Band bottom of a hexagonal array of quantum dots with plane group p6

A particle in the infinite continuum has H = −∇²/(4π²) + V. The cell is spanned by two unit vectors 120° apart. With centres in fractional coordinates, V = −2 in discs of radius 0.09 centred at (0.15, 1/3), (11/60, 0.85), (1/3, 11/60), (2/3, 49/60), (49/60, 0.15) and (0.85, 2/3); and V = 0 elsewhere. Bound its least energy E₀.

Bounds are rounded outwards (lower ones down, upper ones up), and each term in a sum's upper bound is rounded up. Percentage widths come from the printed numbers.

The discs fill f = 6×π×0.09²/(√3/2) ≈ 0.1763013 of the cell. So ⟨V⟩ ≈ −0.352603, its variance is σ² ≈ 0.5809, and −2 ≤ E₀ ≤ −0.3526. Wave vectors are listed in the reciprocal basis, so exp(2πi G·r) is periodic for integers G = (h, j), and |G|² = (4/3)[h² + hj + j²]. The ground state is periodic, and every wave but the constant has kinetic energy t = |G|² ≥ 4/3. Temple's bound fails, since 4/3 − 2 doesn't exceed ⟨V⟩. Capping all those t at 4/3 lowers H to 4/3 + V minus 4/3 times the projector on the constant. So E is a lower bound if 4/3 + V − E is positive, with harmonic mean at least 4/3. At E = −1.0958 that mean is 1/(0.1763013/(4/3 − 0.9042) + 0.8236987/(4/3 + 1.0958)) ≈ 1.33347.

The Fourier coefficients are V(G) = V f F S, where F = 2J₁(x)/x at x = 2π|G| × radius, and S is the mean of exp(−2πi G·r) over the centres. Let w sum |V(G)|² over a set of equivalent G, so that by Parseval the w total σ². Off the constant, H ≥ t − 2, so by the Schur complement any E below −2/3 with Σ w/(t − 2 − E) ≤ ⟨V⟩ − E is a lower bound. Try E = −0.7277, with F and w calculated from unrounded values:

G | count | t | x | F | S | w | w/(t − 1.2723) ≤
(1, 0) | 6 | 4/3 | 0.65 | 0.948 | 0.165 | 0.018203 | 0.29825
(1, 1) | 6 | 4 | 1.13 | 0.848 | −0.337 | 0.06097 | 0.02236
(2, 0) | 6 | 16/3 | 1.31 | 0.801 | −0.493 | 0.11632 | 0.02865
(1, 2) | 6 | 28/3 | 1.73 | 0.671 | 0.280 | 0.02635 | 0.00327
(2, 1) | 6 | 28/3 | 1.73 | 0.671 | 0.042 | 0.000597 | 0.00008
(3, 0) | 6 | 12 | 1.96 | 0.591 | −0.301 | 0.0236 | 0.00220
(2, 2) | 6 | 16 | 2.26 | 0.483 | 0.957 | 0.15935 | 0.01082
(1, 3) | 6 | 52/3 | 2.35 | 0.450 | 0.409 | 0.02523 | 0.00158
(3, 1) | 6 | 52/3 | 2.35 | 0.450 | −0.065 | 0.000634 | 0.00004

The remaining 0.1496, or 26% of σ², has t ≥ 64/3 and adds at most 0.00746. The total, 0.37471, is under ⟨V⟩ − E ≥ 0.37509, so E₀ ≥ −0.7277, which beats −1.0958.

In real space, cut out a disc of radius 0.144 around each dot, with a free (Neumann) wall, which can only lower the energy. These don't overlap, and H ≥ 0 between them. At E = −0.8236 the radial solution J₀(qr) has q ≈ 6.815, no node, and u′/u ≈ −2.19 at r = 0.09. The outer solution, with decay rate 5.7021 and no slope at the wall, has the lower value −2.20 there. Joined, they make a positive u with Hu ≥ Eu, so E₀ ≥ −0.8236, which is no better than −0.7277.

Now keep all waves below t = Λ, and write [g] for a function's matrix in them. Schur's bound subtracts ([V²] − [V]²)/(Λ − 2 − E) from [V]. Capping the kinetic energy at Λ replaces [V] by [1/(Λ + V − E)]⁻¹ − Λ + E, since a positive g is at least [1/g]⁻¹. Either way, E is a lower bound if t plus that matrix has no eigenvalue below E.

waves | Λ | Ritz (upper) | Schur | capped | width/(⟨V⟩ − E₀) | time
1 | 4/3 | −0.35 | −1.29 | −1.10 | 979% | 3 ms
7 | 4 | −0.36 | −0.60 | −0.57 | 274% | 3 ms
19 | 28/3 | −0.404 | −0.469 | −0.463 | 77% | 4 ms
73 | 28 | −0.4277 | −0.4340 | −0.4338 | 8.0% | 10 ms
199 | 76 | −0.4287 | −0.4304 | −0.4304 | 2.2% | 53 ms
595 | 676/3 | −0.42922 | −0.42953 | −0.42953 | 0.40% | 0.6 s

So −0.42953 ≤ E₀ ≤ −0.42922. The table's percentages take ⟨V⟩ − E₀ as 0.076617. From 73 waves on, the width falls about as Λ^−1.4. The Ritz state has kinetic energy 0.084, and 26% of its weight in the discs, which fill 18%.

Second-order perturbation theory has Σw/t ≈ 0.01365 + 0.01524 + 0.02181 + 0.00282 + 0.00006 + 0.00197 + 0.00996 + 0.00146 + 0.00004, plus at most 0.00702. Its energy, in [−0.4267, −0.4196], is provably too high.

At other strengths:

V scaled by | ⟨V⟩ | capped, one wave | E₀ from 199 waves
−1 | 0.3526 | 0.1475 | [0.29036, 0.29134]
0.25 | −0.0882 | −0.1230 | [−0.09266, −0.09256]
1 | −0.3526 | −1.0958 | [−0.4304, −0.4287]
4 | −1.4104 | −6.9378 | [−2.873, −2.833]